Casimir inequalities for the spin-(½, 5/2, ½) Heisenberg trimerized chain

Each cell n ∈ ℤ has spins aₙ, bₙ and cₙ of lengths ½, 5/2 and ½ (ħ = 1), and

H = Σₙ [aₙ·bₙ + bₙ·cₙ + 2 cₙ·aₙ₊₁].

Bound the ground-state energy per cell, e, in exact rationals by adding angular momenta.

Bounds and percentage ranges are rounded outwards (lower ends down, upper ends up), but a fraction's decimal after ≈ is rounded to the nearest. The gap and percentages come from the printed bounds.

Averaged over n, let x = ⟨aₙ·bₙ + bₙ·cₙ⟩/2 and y = ⟨cₙ·aₙ₊₁⟩, so that e = 2x + 2y. A block here is two groups of spins, with one coupling inside each and one between them. The pairs in a group of total length A add up to [A(A + 1) − Σs(s + 1)]/2, and groups of lengths A ≥ B have a scalar product in [−B(A + 1), AB]. A block's lowest level, averaged over its images under the lattice's symmetries, is a linear inequality on the means, and a linear program combines these.

Single bonds give x ≥ −7/4 and y ≥ −3/4, so e ≥ −7/2 − 3/2 = −5.

Blocks of three spins:
- c₁·(b₁ + a₂) ≥ −½×(3 + 1), so x + y ≥ −2 (the last optimum had −5/2).
Then e = 2(x + y) ≥ −4. An optimal point is x = −7/4, y = −1/4. Such blocks of four, five or six gain nothing in x and y alone.

All two-group blocks of up to six among seven consecutive spins (ordered a₁, b₁, c₁, a₂, …), with 12 unknowns, stay at −4.

From above, take products of blocks in which two groups at full length are coupled to their least total spin. The projection theorem gives the moments, and a bond between blocks has their product. Periods of 1, 2 and 3 cells were searched.
- Single spins, repeated every two cells: point a₁, c₁, b₂ up and b₁, a₂, c₂ down. Then x = −5/4 and y = −1/4, so e ≤ −3.
- Pairs, repeated every two cells: couple b₁ with a₁ to total spin 2, pointing up, so that ⟨a₁·b₁⟩ = −7/4, ⟨bᶻ₁⟩ = 7/3 and ⟨aᶻ₁⟩ = −1/3; likewise b₂ with c₂, pointing down; point a₂ up and c₁ down. Then x = (−2×7/4 − 2×7/6)/4 = −35/24 and y = (−1/4 − 1/9)/2 = −13/72, so e ≤ −59/18 ≈ −3.2778.
- Up to five spins, repeated every two cells: couple b₁ with a₁ + c₁ (spin 1) to total spin 3/2, pointing up, so that, for example, ⟨a₁·b₁⟩ = −7/4, ⟨bᶻ₁⟩ = 21/10 and ⟨aᶻ₁⟩ = −3/10; likewise b₂ with a₂ + c₂, pointing down. Then x = −7/4 and y = −9/100, so e ≤ −92/25 = −3.68.

Numerically, locally translation-invariant density matrices on 8 spins certify e ≥ −3.936 (3 s for the best cluster tried), and a matrix-product state of bond dimension 32 certifies e ≤ −3.919 (2 s). The gap between the rational bounds −4 and −92/25 is 0.320, about 8.2% of |e| ≈ 3.919. By the numerical bounds, the rational lower bound's own error is 20 to 26% of that gap.

The matrix-product state has x = −1.651 and y = −0.308 (uncertified).

With coupling J on the y bonds, e = 2x + Jy. The inequalities above give:

J | optimal x, y | e ≥
0 to 2 | −7/4, −1/4 | −7/2 − (1/4)J
2 to 4 | −5/4, −3/4 | −5/2 − (3/4)J